Confining the equilibrium size of ¹A₁ in two electrons on charges 1/3, 1/2, 1/2, 1/2 and 1/3 (centred tetrahedron)

Two electrons move in the continuum around fixed point charges: X(2), X(3), X(4) and X(5) form a regular tetrahedron, at a distance R from X(1) at its centre. In atomic units Ĥ = h₁ + h₂ + 1/r₁₂ + C/R, with h = −∇²/2 − (1/3)/r_X(1) − (1/2)/r_X(2) − (1/2)/r_X(3) − (1/2)/r_X(4) − (1/3)/r_X(5). Here C/R is the centres' exact repulsion, so C is (1/9)/1 + 3·(1/6)/1 + 3·(1/6)/1.633 + 3·(1/4)/1.633 ≈ 1.377. The point group is C3v, with X(1) at (0, 0, 0.08)R, X(2) at (0.47, 0.82, −0.26)R and X(5) at (0, 0, 1.08)R and the others placed by symmetry. E(R) is the lowest level in ¹A₁ (totally symmetric). Where is its minimum, with the shape held fixed?

Bounds are rounded outwards (lower ones down, upper ones up), C is rounded down in the bound for small R, and each chord's constant term comes from its rounded slope. Gaps and percentages come from the printed numbers, and the gaps are rounded up.

At each size, h is replaced by certified lower bounds on its levels, and 1/r₁₂ by the smaller (Q r₁₂ Q)⁻¹ on a set Q of orbital pairs. That is Bazley's lower bound on E, and it also gives a ρ below the next level. A normalized ψ of K correlated Gaussians gives the upper bound λ, with residual r = (Ĥ − λ)ψ. For a shift c that makes Ĥ + c positive, (Ĥ − E)(Ĥ − ρ)/(Ĥ + c) ≥ 0. This weighted form of Temple's inequality puts E within the gap μ(ρ + c)/(ρ − λ) of λ, for a certified μ ≥ ⟨r|(Ĥ + c)⁻¹|r⟩, rounded up far enough to cover the rounding of λ. An uncertified scan with a small basis locates the well and guides the choice of sizes. At R = 1.58, where ρ = −0.249 and c = 1.779:

K | λ | weighted gap
8 | −0.5470 | 0.00456·1.53/0.2980 ≤ 0.0235
16 | −0.54854 | 0.000803·1.53/0.29954 ≤ 0.00411
32 | −0.548793 | 0.000140·1.53/0.299793 ≤ 0.000715
64 | −0.5488411 | 1.71×10⁻⁵·1.53/0.2998411 ≤ 0.0000873
128 | −0.5488462 | 2.04×10⁻⁶·1.53/0.2998462 ≤ 0.0000105

The well's lowest upper bound is U = −0.5488462, at R = 1.58. Other sizes, each with its own c, can do with fewer Gaussians where they lie well above that:

R | Bazley | ρ | K | λ | weighted gap | best lower bound L | seconds
0.8 | −0.3599 | 0.157 | 8 | −0.3347 | 0.00530·2.737/0.4917 ≤ 0.0296 | −0.3599 | 6.2
1.36 | −0.5556 | −0.201 | 32 | −0.541361 | 0.000134·1.697/0.340361 ≤ 0.000669 | −0.542030 | 12
1.535 | −0.5604 | −0.242 | 128 | −0.54857269 | 1.78×10⁻⁶·1.552/0.30657269 ≤ 0.00000902 | −0.54858171 | 51
1.57 | −0.5602 | −0.247 | 128 | −0.5488292 | 2.21×10⁻⁶·1.527/0.3018292 ≤ 0.0000112 | −0.5488404 | 53
1.58 | −0.5602 | −0.249 | 128 | −0.5488462 | 2.04×10⁻⁶·1.53/0.2998462 ≤ 0.0000105 | −0.5488567 | 53
1.595 | −0.5600 | −0.251 | 128 | −0.54882758 | 1.78×10⁻⁶·1.516/0.29782758 ≤ 0.00000907 | −0.54883665 | 55
1.635 | −0.5593 | −0.258 | 128 | −0.54853543 | 1.94×10⁻⁶·1.491/0.29053543 ≤ 0.00000996 | −0.54854539 | 53
1.85 | −0.5503 | −0.282 | 32 | −0.542304 | 0.000144·1.364/0.260304 ≤ 0.000755 | −0.543059 | 10
3.2 | −0.4621 | −0.340 | 8 | −0.4559 | 0.00473·0.75/0.1159 ≤ 0.0307 | −0.4621 | 8.0
7 | −0.3197 | −0.296 | 8 | −0.3170 | 0.00276·0.728/0.0210 ≤ 0.0957 | −0.3197 | 6.9
15 | −0.2722 | −0.234 | 8 | −0.27101 | 0.000215·0.875/0.03701 ≤ 0.00509 | −0.2722 | 18

Scaling lengths by R turns R²Ĥ into a kinetic energy plus R times a fixed potential, so R²E is concave and lies above its chords. Between sizes a and b, R²(E − U) is therefore at least its own chord less |U|(R − a)(b − R). Give each size with L > U the reach w = R√((L − U)/|U|), rounded down. By Cauchy–Schwarz, E stays above U between two sizes whose reaches add up to more than the step between them:

R | L − U | w | w + next w, against the step
0.8 | 0.1889462 | 0.469 | 0.62 > 0.56
1.36 | 0.0068162 | 0.151 | 0.1846 > 0.175
1.535 | 0.00026449 | 0.0336 | 0.0387 > 0.035
1.57 | 0.0000058 | 0.0051 | —
1.58 | −0.0000105 | no reach | —
1.595 | 0.00000955 | 0.00665 | 0.04485 > 0.04
1.635 | 0.00030081 | 0.0382 | 0.2272 > 0.215
1.85 | 0.0057872 | 0.189 | 1.459 > 1.35
3.2 | 0.0867462 | 1.27 | 5.79 > 3.8
7 | 0.2291462 | 4.52 | 15.12 > 8
15 | 0.2766462 | 10.6 | —

For small R, uniting the centres and dropping the electrons' repulsion (1s², charge 13/6) gives E ≥ −169/36 + 1.3765/R, which is at least −0.11 up to R = 0.3. Its reach there is 0.268, and 0.737 > 0.5 joins it to R = 0.8. For large R, the lowest level of h is above −0.2023 at R = 15 and never falls on stretching (Lieb and Simon), so from there on E ≥ −0.4046 > U. Over all R, then, E is lowest between R = 1.57 and 1.595 (±0.79%). The chords there, rounded down to R²E ≥ 1.3678420 − 1.7329164R and 1.3778011 − 1.7392196R, keep E above −0.548858 and −0.548861, so that minimum is in [−0.548861, −0.5488462]. The minimum is between 0.2988462 and 0.298861 below separated centres with one 1s electron on a charge 1/2 and one 1s electron on another charge 1/2 (−1/8 − 1/8 = −0.25), a depth known to ±0.0025%. Other ways of breaking up, or of changing shape, may lie lower. Bazley's bounds alone first exceed U at R = 0.8 and 3.2, going outwards.